C₆³⁵⁺ as a regular hexagon: a lower bound from the local energy, built term by term

An electron moves around these fixed nuclei, with positions (x, y, z) in bohr:
  1: charge 6 at (0.24, 0, 0)
  2: charge 6 at (0.12, 0.208, 0)
  3: charge 6 at (−0.12, 0.208, 0)
  4: charge 6 at (−0.24, 0, 0)
  5: charge 6 at (−0.12, −0.208, 0)
  6: charge 6 at (0.12, −0.208, 0)
E is the ground-state energy. In atomic units, without the constant repulsion between the nuclei, H = −∇²/2 + V, where V is the sum over the nuclei of −(charge)/(distance from the nucleus). Write Δ for ∇².
A variational calculation with many Gaussians gives E ≈ −124.10 (computed). The task is to prove a lower bound without a basis set.

Terms that are alike share a coefficient, and are written as sums:
  Σ is over all the nuclei
  Σ_K is over the pairs (1, 2), (1, 6), (2, 3), (3, 4), (4, 5) and (5, 6), 0.24 apart
  Σ_L is over the pairs (1, 4), (2, 5) and (3, 6), 0.48 apart
Inside a sum, a is the electron's distance from the first nucleus and b from the second. So |∇a| = 1 and Δa = 2/a, and c = ∇a·∇b is the cosine of the angle between the directions to the two nuclei. Also r² = x² + y² + z².

The local energy of φ = exp(−S) is
  W = Hφ/φ = V + ΔS/2 − |∇S|²/2.
For any state ψ, integration by parts gives ⟨ψ|H − W|ψ⟩ = ∫|∇ψ − ψ∇φ/φ|²/2 ≥ 0, so E ≥ inf W (Barta's inequality). Here S must be finite inside the region. It may have cusps, but no kink across a surface, which would add a delta function to W. W is concave in the coefficients of S, so optimizing them is a convex problem with one constraint for each configuration, and only a few constraints are active. Adding a multiple of f to S changes W at the rate Δf/2 − ∇S·∇f. It can raise the best bound by at most its coefficient times the sum of these rates, weighted by the active constraints' Lagrange multipliers. Limits are for ε → 0⁺. Where W diverges, the constraint is that its leading coefficient is not negative, and the rates are those of that coefficient. The rates use the printed coefficients. Multipliers and optimized values are only computed. The multipliers add up to 1, apart from those where W diverges, and negligible ones are left out. “Proved” means that W ≥ the bound was verified for all configurations by interval arithmetic on boxes, with 1/r as a coordinate far away, and with each pole bounded through its coefficient. Proved bounds are rounded down, and the gaps and their percentages come from the bounds and E as printed.

Start with S = α Σ(a), a product of orbitals on all the nuclei. W's poles at the nuclei must not be negative, so α ≥ 6. But far away all the ∇a are parallel, so |∇S|² tends to at least 1296, and the best bound is only −648. S needs each cusp only near its own nucleus.

Each new term comes from a scan of simple ones, with additive constants sized from the variational calculation. Every candidate in turn is added, with all the coefficients roughly optimized, and one is picked by how close its bound comes to the computed E, with a penalty for a long formula. The other candidates shown are sampled afterwards, favouring those that gain, but leaving out any that beat it or nearly tie. Pairs of the candidates shown are tried too, though some may be skipped. A pair is kept only if it looks clearly better than those tried that include the term picked and have no tiny coefficient. The search also tries dropping a term that it added earlier, or changing any additive constant in it. These tries are reported only when they are adopted.

Round 1. About 70 candidates are tried for a term βf, including these:
  f = ln(Σ(1/(0.3 + a))), for which, with m for the sum, ∇m = Σ((−1/(0.3 + a)²)∇a), Δm = Σ(2/(0.3 + a)³ − 2/(a(0.3 + a)²)) and Δf = Δm/m − |∇m|²/m².
  f = ln(Σ(exp(−12a))), for which, with m for the sum, ∇m = Σ((−12 exp(−12a))∇a), Δm = Σ((144 − 24/a) exp(−12a)) and Δf = Δm/m − |∇m|²/m².
  f = ln(Σ(a)), for which, with m for the sum, ∇m = Σ((1)∇a), Δm = Σ(2/a) and Δf = Δm/m − |∇m|²/m².
  f = ln(Σ(exp(−5a))), for which, with m for the sum, ∇m = Σ((−5 exp(−5a))∇a), Δm = Σ((25 − 10/a) exp(−5a)) and Δf = Δm/m − |∇m|²/m².
  f = Σ(ln(0.1 + a²)), Δf = Σ(6/(0.1 + a²) − 4a²/(0.1 + a²)²).
With all the coefficients optimized again:
  f | best β | bound
  ln(Σ(1/(0.3 + a))) | −9.4 | −134.1
  ln(Σ(exp(−12a))) | −0.46 | −134.4
  ln(Σ(a)) | 5.8 | −433.3
  ln(Σ(exp(−5a))) | −2.4 | −127.3
  Σ(ln(0.1 + a²)) | no gain (meaning under about 1% of what is left to gain)
Keep ln(Σ(exp(−5a))), so that S = α Σ(a) + β ln(Σ(exp(−5a))).
With β = −2.43 and α = 0.1, E ≥ −127.4 is proved, which leaves a gap of 3.3 to the computed E.
At the optimum, the active constraints are:
  (1) (0, 0, 0.08), 0.25 from nuclei 1, 2, 3, 4, 5 and 6: multiplier 0.63
  (2) (0.3, 0, 0), 0.060 from nucleus 1: multiplier 0.37

Round 2. About 70 candidates are tried for a term γf, including these:
  f = ln(0.1 + r²), Δf = 6/(0.1 + r²) − 4r²/(0.1 + r²)².
  f = Σ_L((a − b)²), Δf = Σ_L(12 − 4a/b − 4b/a − 4c).
  f = Σ_K((a − b)²/(a + b)²), Δf = Σ_K(4(a − b)/(a(a + b)²) − 4(a − b)/(b(a + b)²) + 4(1 − c)/(a + b)² − 4(a − b)²/(a(a + b)³) − 4(a − b)²/(b(a + b)³) + 12(1 + c)(a − b)²/(a + b)⁴).
  f = Σ_L(ab/(0.05 + a + b)), Δf = Σ_L(2a/(b(0.05 + a + b)) + 2b/(a(0.05 + a + b)) + 2c/(0.05 + a + b) − 2a(2 + c)/(0.05 + a + b)² − 2b(2 + c)/(0.05 + a + b)² + 4ab(1 + c)/(0.05 + a + b)³).
  f = z²/√(0.1 + r²), Δf = −7z²/((0.1 + r²)√(0.1 + r²)) + 3r²z²/((0.1 + r²)²√(0.1 + r²)) + 2/√(0.1 + r²).
  f = Σ_L(ln(a + b)), Δf = Σ_L(2/(a(a + b)) + 2/(b(a + b)) − 2(1 + c)/(a + b)²).
With all the coefficients optimized again:
  f | rates at (1), (2) | weighted sum | best γ | bound
  ln(0.1 + r²) | 21, −24 | 4.4 | 0.36 | −126.4
  Σ_L((a − b)²) | 10.8, −14.5 | 1.4 | 1.1 | −126.0
  Σ_K((a − b)²/(a + b)²) | 21, 7.2 | 16 | 0.013 | −127.2
  Σ_L(ab/(0.05 + a + b)) | −0.87, −2.8 | −1.6 | −2.9 | −125.7
  z²/√(0.1 + r²) | 0.52, 2.3 | 1.2 | 0.12 | −127.3
  Σ_L(ln(a + b)) | 29.4, −46.9 | 1.2 | no gain
Keep Σ_L(ab/(0.05 + a + b)), so that S = α Σ(a) + β ln(Σ(exp(−5a))) + γ Σ_L(ab/(0.05 + a + b)).
With γ = −2, β = −3 and α = 0.17, E ≥ −125.72 is proved, which leaves a gap of 1.6.

Round 3. About 60 candidates are tried for a term δf, including these:
  f = Σ(√(0.1 + a²)), Δf = Σ(3/√(0.1 + a²) − a²/((0.1 + a²)√(0.1 + a²))).
  f = Σ_L(ln(a + b)).
  f = ln(Σ(1/(1 + a)²)), for which, with m for the sum, ∇m = Σ((−2/(1 + a)³)∇a), Δm = Σ(6/(1 + a)⁴ − 4/(a(1 + a)³)) and Δf = Δm/m − |∇m|²/m².
  f = ln(Σ(1/(1 + a))), for which, with m for the sum, ∇m = Σ((−1/(1 + a)²)∇a), Δm = Σ(2/(1 + a)³ − 2/(a(1 + a)²)) and Δf = Δm/m − |∇m|²/m².
  f = 1/(0.1 + r²), Δf = 8r²/(0.1 + r²)³ − 6/(0.1 + r²)².
  f = Σ_K((a − b)²/(a + b)²).
  f = √(0.01 + r²), Δf = 3/√(0.01 + r²) − r²/((0.01 + r²)√(0.01 + r²)).
With all the coefficients optimized again:
  f | best δ | bound
  Σ(√(0.1 + a²)) | 0.72 | −124.81
  Σ_L(ln(a + b)) | −0.15 | −124.70
  ln(Σ(1/(1 + a)²)) | 1.8 | −125.21
  ln(Σ(1/(1 + a))) | 3.7 | −125.23
  1/(0.1 + r²) | 0.033 | −124.48
  Σ_K((a − b)²/(a + b)²) | 0.0038 | −125.64
  √(0.01 + r²) | −0.76 | −125.09
Keep 1/(0.1 + r²), so that S = α Σ(a) + β ln(Σ(exp(−5a))) + γ Σ_L(ab/(0.05 + a + b)) + δ/(0.1 + r²).
With δ = 0.033, γ = −2.9, β = −3.196 and α = 0.417, E ≥ −124.5 is proved, which leaves a gap of 0.40.
At the optimum, the active constraints are:
  (1) (0, 0.15, 0), 0.13 from nuclei 2 and 3: multiplier 0.51
  (2) (0.284, 0, 0.072), 0.084 from nucleus 1: multiplier 0.38
  (3) (0, 0, 0.32), 0.40 from nuclei 1, 2, 3, 4, 5 and 6: multiplier 0.11

Round 4. About 40 candidates are tried for a term ηf, including these:
  f = Σ_K(1/(0.03 + ab)), Δf = Σ_K(−2a/(b(0.03 + ab)²) − 2b/(a(0.03 + ab)²) − 2c/(0.03 + ab)² + 2a²/(0.03 + ab)³ + 2b²/(0.03 + ab)³ + 4abc/(0.03 + ab)³).
  f = Σ_K(ln(0.01 + (a − b)²)), Δf = Σ_K(4(a − b)/(a(0.01 + (a − b)²)) − 4(a − b)/(b(0.01 + (a − b)²)) + 4(1 − c)/(0.01 + (a − b)²) + 8(a − b)²(c − 1)/(0.01 + (a − b)²)²).
  f = ln(Σ(1/(0.1 + a)⁴)), for which, with m for the sum, ∇m = Σ((−4/(0.1 + a)⁵)∇a), Δm = Σ(20/(0.1 + a)⁶ − 8/(a(0.1 + a)⁵)) and Δf = Δm/m − |∇m|²/m².
  f = Σ_K(1/(a² + b²)), Δf = Σ_K(−12/(a² + b²)² + 8a²/(a² + b²)³ + 8b²/(a² + b²)³ + 16abc/(a² + b²)³).
  f = Σ_L((a − b)²/(a + b)²), Δf = Σ_L(4(a − b)/(a(a + b)²) − 4(a − b)/(b(a + b)²) + 4(1 − c)/(a + b)² − 4(a − b)²/(a(a + b)³) − 4(a − b)²/(b(a + b)³) + 12(1 + c)(a − b)²/(a + b)⁴).
  f = Σ_L(1/(0.1 + ab)), Δf = Σ_L(−2a/(b(0.1 + ab)²) − 2b/(a(0.1 + ab)²) − 2c/(0.1 + ab)² + 2a²/(0.1 + ab)³ + 2b²/(0.1 + ab)³ + 4abc/(0.1 + ab)³).
With all the coefficients optimized again:
  f | rates at (1), (2), (3) | weighted sum | best η | bound
  Σ_K(1/(0.03 + ab)) | −950, 1500, 1200 | 220 | 0.000076 | −124.47
  Σ_K(ln(0.01 + (a − b)²)) | 220, −170, 220 | 72 | 0.00017 | −124.47
  ln(Σ(1/(0.1 + a)⁴)) | 31, 34, 69 | 36 | 0.0012 | −124.45
  Σ_K(1/(a² + b²)) | −3700, 1700, 880 | −1100 | −0.000072 | −124.44
  Σ_L((a − b)²/(a + b)²) | −3.2, 8.4, 6.8 | 2.3 | 0.0095 | −124.46
  Σ_L(1/(0.1 + ab)) | −193, 220, 275 | 15 | 0.0016 | −124.46
Keep Σ_K(1/(a² + b²)), so that S = α Σ(a) + β ln(Σ(exp(−5a))) + γ Σ_L(ab/(0.05 + a + b)) + δ/(0.1 + r²) + η Σ_K(1/(a² + b²)).
With η = −0.00007, δ = 0.034, γ = −2.98, β = −3.217 and α = 0.4213, E ≥ −124.45 is proved, which leaves a gap of 0.35.
At the optimum, the active constraints are:
  (1) (0.253, 0, 0.084), 0.085 from nucleus 1: multiplier 0.43
  (2) (0.03, 0.13, 0), 0.12 from nucleus 2: multiplier 0.4
  (3) (0, 0, 0.32), 0.40 from nuclei 1, 2, 3, 4, 5 and 6: multiplier 0.17
  (4) (0.24 + ε, 0, 0), on nucleus 1: εW → α − 2.57β + 0.906γ − 6 (to three digits), multiplier 0.74

Round 5. About 35 candidates are tried for a term ζf, including these:
  f = ln(Σ(1/(0.3 + a)⁴)), for which, with m for the sum, ∇m = Σ((−4/(0.3 + a)⁵)∇a), Δm = Σ(20/(0.3 + a)⁶ − 8/(a(0.3 + a)⁵)) and Δf = Δm/m − |∇m|²/m².
  f = z²/√(0.03 + r²), Δf = −7z²/((0.03 + r²)√(0.03 + r²)) + 3r²z²/((0.03 + r²)²√(0.03 + r²)) + 2/√(0.03 + r²).
  f = z²/√(0.1 + r²).
  f = Σ_L((a − b)²).
With all the coefficients optimized again:
  f | rates at (1), (2), (3), (4) | weighted sum | best ζ | bound
  ln(Σ(1/(0.3 + a)⁴)) | 5.9, −12, 45, −10 | −2.0 | −0.0059 | −124.429
  z²/√(0.03 + r²) | −0.75, 4.6, −14, 0 | −0.86 | −0.023 | −124.427
  z²/√(0.1 + r²) | −0.59, 2.9, −12, 0 | −1.1 | −0.046 | −124.411
  Σ_L((a − b)²) | −4.1, 5.7, 4.3, −0.96 | 0.54 | 0.23 | −124.406
Keep Σ_L((a − b)²), so that S = α Σ(a) + β ln(Σ(exp(−5a))) + γ Σ_L(ab/(0.05 + a + b)) + δ/(0.1 + r²) + η Σ_K(1/(a² + b²)) + ζ Σ_L((a − b)²).
With ζ = 0.2, η = −0.0002, δ = 0.037, γ = −3.18, β = −3.42 and α = 0.313, E ≥ −124.42 is proved, which leaves a gap of 0.32.
At the optimum, the active constraints are:
  (1) (0.136, 0.239, 0.096), 0.10 from nucleus 2: multiplier 0.49
  (2) (0.066, 0.14, 0), 0.087 from nucleus 2: multiplier 0.45
  (3) (0, 0, 0.37), 0.44 from nuclei 1, 2, 3, 4, 5 and 6: multiplier 0.06

Round 6. About 30 candidates are tried for a term κf, including these:
  f = z²/(0.1 + r²)², Δf = 2/(0.1 + r²)² − 28z²/(0.1 + r²)³ + 24r²z²/(0.1 + r²)⁴.
  f = Σ_K(1/(0.03 + ab)).
  f = Σ_K((a − b)²/(a + b)²).
  f = Σ_L(ln(0.01 + ab)), Δf = Σ_L(2a/(b(0.01 + ab)) + 2b/(a(0.01 + ab)) + 2c/(0.01 + ab) − a²/(0.01 + ab)² − b²/(0.01 + ab)² − 2abc/(0.01 + ab)²).
  f = Σ_K((a − b)⁴), Δf = Σ_K(8(a − b)³/a − 8(a − b)³/b + 24(1 − c)(a − b)²).
With all the coefficients optimized again:
  f | rates at (1), (2), (3) | weighted sum | best κ | bound
  z²/(0.1 + r²)² | −8.3, 65, −31 | 23 | 0.0059 | −124.30
  Σ_K(1/(0.03 + ab)) | 1590, −1520, 1050 | 160 | 0.00025 | −124.38
  Σ_K((a − b)²/(a + b)²) | 32, 1.4, 2.3 | 16 | 0.0042 | −124.36
  Σ_L(ln(0.01 + ab)) | −95, 90, −110 | −13 | −0.0016 | −124.39
  Σ_K((a − b)⁴) | 0.17, 0.41, 0.000000037 | 0.27 | 0.41 | −124.33
Keep z²/(0.1 + r²)², so that S = α Σ(a) + β ln(Σ(exp(−5a))) + γ Σ_L(ab/(0.05 + a + b)) + δ/(0.1 + r²) + η Σ_K(1/(a² + b²)) + ζ Σ_L((a − b)²) + κz²/(0.1 + r²)².
With κ = 0.006, ζ = 0.3, η = −0.0002, δ = 0.044, γ = −3.23, β = −3.468 and α = 0.3065, E ≥ −124.306 is proved, which leaves a gap of 0.21.

In all, S = 0.3065 Σ(a) − 3.468 ln(Σ(exp(−5a))) − 3.23 Σ_L(ab/(0.05 + a + b)) + 0.044/(0.1 + r²) − 0.0002 Σ_K(1/(a² + b²)) + 0.3 Σ_L((a − b)²) + 0.006z²/(0.1 + r²)²
gives E ≥ −124.306. The gap is 0.17% of the binding energy, −E.